Error bounds on the C2–C6 spin correlation in benzonitrile

Benzonitrile, C₇H₅N, is the planar ring C(CN)–CH–CH–CH–CH–CH, numbered 1 to 6 in that order, with C7–N8 on C1. The ring atoms lie on a circle in the yz plane, with z pointing from its centre to C1 and numbers increasing from +z towards +y, and outside bonds are radial. Its bonds, and their symmetric copies, are C1–C2 = 1.41, C2–C3 = 1.40, C3–C4 = 1.40, C1–C7 = 1.44, C7–N8 = 1.16 and C–H = 1.09 Å. Ĥ is the Coulomb Hamiltonian of 8 π electrons (46 more are frozen) in 8 orbitals: π₁² π₂² π₃² π₄² of Hartree–Fock (RHF) in cc-pVDZ, and the 4 virtual π combinations closest to the STO-3G space. Its rounded integrals define a finite-basis problem, not the continuum one. Energies are in mEh, with totals counted from E(RHF) = −322.461 Eh. The Fock levels are π₁ −548 (24% on C1), π₂ −478 (34% on N8), π₃ −362, π₄ −355 (29% on C1), π₅ 165 (26% on C4), π₆ 212, π₇ 349 (31% on C7) and π₈ 465 (23% on C1). Percentages are uncertified weights of orbitals on atoms and, below, of vectors in excitations i → a of the RHF determinant (only the largest are listed).

ψ is the lowest of 924 ¹A₁ states (in C₂v), and A is the C2–C6 spin correlation, the scalar product of the π spins on the two atoms. Operators are projected on these states. Atomic orbitals are the valence STO-3G functions, projected on the active orbitals and Löwdin-orthogonalized. Enclose ⟨A⟩ in ψ from the means E, a and standard deviations σ, Δ of Ĥ, A in trial states φ: configuration interaction truncated by excitation rank. A sharp floor under the second level may be used. Bounds are rounded outwards. Widths are taken from the printed bounds; other table entries, intermediate steps and diagnostics use unrounded values.

As an exception, ratios quoted in the text come from the printed numbers. Bounds on sin θ are rounded up, and the worst-case cos θ down.

On the ¹A₁ states, verified factorizations give A₋ = −0.75 ≤ A ≤ A₊ = 0.25. The determinant's Δ² = 0.217² is 19% π₃² → π₆², 9.8% π₃² → π₅ π₈ and 7.1% π₁ π₃ → π₆ π₈, and its σ² = 274² is 9.5% π₃ π₄ → π₅ π₆, 8.6% π₃² → π₆² and 6.6% π₁ π₄ → π₅ π₈. The second ¹A₁ level (20% π₂ → π₅), rounded down, is β = 257. A verified Cholesky factorization of Ĥ − β plus a rank-one term proves that only ψ lies below it (this step needs the whole matrix, and is not timed below).

Write ψ = φ cos θ + χ sin θ, with χ ⊥ φ. Any admixture of levels above β adds to the spread of φ's energy, so (Temple, Eckart) tan θ ≤ σ/(β − E), which for CISD is 103.6/(257 + 85.3): at worst, sin θ = 0.290 and cos θ = 0.9570. If B ⪰ 0 has mean b in φ, Cauchy–Schwarz gives ⟨B⟩ ≥ ⟨ψ|B|φ⟩²/b ≥ (b cos θ − Δ sin θ)²/b for a positive bracket (Weinhold). Here a = 0.040 and Δ = 0.2206. For B = A + 0.75 the bracket is 0.790×0.9570 − 0.2206×0.290 = 0.692, so ⟨A⟩ ≥ −0.75 + 0.692²/0.790 ≈ −0.15. For B = 0.25 − A the bracket is 0.210×0.9570 − 0.2206×0.290 = 0.137, so ⟨A⟩ ≤ 0.25 − 0.137²/0.210 ≈ 0.17.

The same steps for each trial state, with the milliseconds taken to find it, give:
φ | dimension | ms | E | σ | a | Δ | sin θ ≤ | lower | upper
RHF | 1 | <0.1 | 0.0 | 274 | −0.001 | 0.217 | 0.730 | −0.59 | A₊
CISD | 87 | 0.6 | −85.3 | 104 | 0.040 | 0.221 | 0.290 | −0.15 | 0.17
CISDT | 299 | 6 | −86.4 | 98.5 | 0.039 | 0.223 | 0.276 | −0.14 | 0.16
CISDTQ | 625 | 32 | −92.8 | 22.6 | 0.047 | 0.225 | 0.0646 | 0.014 | 0.076
CISDTQ5 | 837 | 120 | −92.8 | 19.6 | 0.047 | 0.225 | 0.0561 | 0.019 | 0.072
CISDTQ56 | 913 | 150 | −93.0 | 2.01 | 0.0472 | 0.225 | 0.00574 | 0.0445 | 0.0498

The RHF value, −0.00074, is first excluded by CISDTQ, and CISDTQ56 proves that correlation in this space raises ⟨A⟩ by 0.0452 to 0.0506. ⟨A⟩ is positive, as CISDTQ is the first to prove; RHF has it wrong. The width at CISDTQ56 is 11% of 0.0479, the distance from RHF's −0.0007 to the uncertified true 0.0472.

Diagonalization (uncertified) gives E₀ = −92.99 and ⟨A⟩ = 0.04715, and locates the slack. For some of the trial states, the table compares the bound on sin θ that an exact E₀ would allow with the true value, and then shows what the error χ is made of and how much it changes ⟨A⟩:
φ | E − E₀ | Eckart's √((E − E₀)/(β − E₀)) | true sin θ | χ | cosine of χ and (A − a)φ | linear term, sin 2θ ⟨χ, Aφ⟩ | ⟨A⟩ − a
CISD | 7.6 | 0.15 | 0.082 | 68% quadruples | 0.20 | 0.0072 | 0.0076
CISDT | 6.6 | 0.14 | 0.073 | 85% quadruples | 0.24 | 0.0078 | 0.0083
CISDTQ | 0.22 | 0.026 | 0.010 | 64% 6-fold excitations | 0.062 | 0.00029 | 0.00029
CISDTQ5 | 0.16 | 0.022 | 0.0084 | 95% 6-fold excitations | 0.084 | 0.00032 | 0.00032
CISDTQ56 | 0.0012 | 0.0019 | 0.00059 | 82% 8-fold excitations | 0.010 | 2.8×10⁻⁶ | 2.8×10⁻⁶

At CISDT, the bound on sin θ is 3.8 times the truth: it allows for an error only 350 above E₀, while the root-mean-square excitation is 1350. For CISDT, (A − a)φ is 92% doubles and χ mainly quadruples, and taking the two as parallel overstates the linear term 4.2-fold.

With CISDTQ56's sin θ ≤ 0.00574, the same quantity at some other places (* averaged over equivalent places) is bounded too:
place | range | RHF | a | Δ | lower | upper
C1–C2* | [−0.5, 0.25] | −0.152 | −0.2247 | 0.238 | −0.2275 | −0.2219
C2–C3* | [−0.75, 0.25] | −0.1702 | −0.2475 | 0.258 | −0.2505 | −0.2444
C3–C4* | [−0.5, 0.25] | −0.1643 | −0.2401 | 0.235 | −0.2429 | −0.2374
C1–C7 | [−0.75, 0.25] | −0.0292 | −0.0431 | 0.310 | −0.0467 | −0.0394
C7–N8 | [−0.75, 0.25] | −0.3415 | −0.4595 | 0.367 | −0.4638 | −0.4553
C1–C3* | [−0.5, 0.25] | −0.0001 | 0.0458 | 0.166 | 0.0438 | 0.0477
C1–C4 | [−0.75, 0.25] | −0.0378 | −0.0829 | 0.331 | −0.0867 | −0.0790

This proves the order C7–N8 < C2–C3 < C3–C4 < C1–C2 < C1–C4 < C1–C7 < {C1–C3, C2–C6}.